Inner projections for two particles in a three-dimensional trap, with Lorentzian repulsion

Two particles in ℝ³ have H = ½(p₁² + p₂² + r₁² + r₂²) + V in oscillator units, with V = 8/(1 + r²) at distance r. E is the second level with relative angular momentum 4 (as for bosons) and an unexcited centre of mass.

Bounds are rounded outwards (lower ones down, upper ones up). Gaps come from the printed numbers.

Write the state as f(r) times the free r⁴ exp(−r²/4). On f, H = 7 + K + V, and means ⟨…⟩ have the weight r¹⁰ exp(−r²/2). Here Krᵏ = k rᵏ − k(k + 9) rᵏ⁻², so Kr² = −22 + 2r² and Kr³ = −36r + 3r³. Its levels are 0, 2, 4, 6, … ⟨Krᵏ⟩ = 0 and ⟨r⟩ = μ = (256/63)√(2/π) ≈ 3.242198 give ⟨r²⟩ = 11, ⟨r³⟩ = 12μ, ⟨r⁴⟩ = 143, ⟨r⁵⟩ = 168μ, ⟨r⁶⟩ = 2145, ⟨r⁷⟩ = 2688μ and ⟨r⁸⟩ = 36465.

Schwarz's inequality gives V ≥ |g⟩⟨g|/⟨g²/V⟩ for any g. Choosing g = (K − ε)f makes this weaker repulsion solvable: it lifts as many of K's levels above ε as the quadratic form G = ⟨fg⟩ + ⟨g²/V⟩ has negative directions. Try f = 1 − (1/11)r², with Kf = 2 − (2/11)r² and 1/V = (1 + r²)/8:
⟨f²⟩ = ⟨1 − (2/11)r² + (1/121)r⁴⟩ = 1 − 2 + 13/11 = 2/11
⟨(1 + r²)f²⟩ = ⟨1 + (9/11)r² − (21/121)r⁴ + (1/121)r⁶⟩ = 1 + 9 − 273/11 + 195/11 = 32/11.
So G = (4/11)(ε − 2)² − (2/11)(ε − 2), negative from 2.000 to 2.500. Hence E − 7 ≥ 2.500.

At ε = 2.71, one of two levels must be lifted:
f = 1 + 0.0383r² − 0.0342r³
g = −3.5526 + 1.2312r − 0.027193r² − 0.009918r³
⟨fg⟩ ≈ −0.323812
⟨g²/V⟩ ≈ 0.323757.
G ≈ −0.000055 < 0, so E − 7 ≥ 2.71. Bazley's projection on 2, 3, 4, 8 and 16 of K's eigenfunctions gives 2.591, 2.691, 2.7088, 2.71548 and 2.7156953.

Building f from the first n of 1, r², r³, …, with Rayleigh–Ritz in the same, encloses E − 7. Gaps are relative to V's shift of this level, about 0.716.
n | lower | upper | gap | time
3 | 2.7101 | 2.7170 | 0.96% | 10 ms
4 | 2.71506 | 2.71579 | 0.10% | 10 ms
6 | 2.7156902 | 2.7156986 | 0.0012% | 20 ms
8 | 2.715697980 | 2.715698024 | 6.1×10⁻⁶% | 30 ms
So 9.715697980 ≤ E ≤ 9.715698024.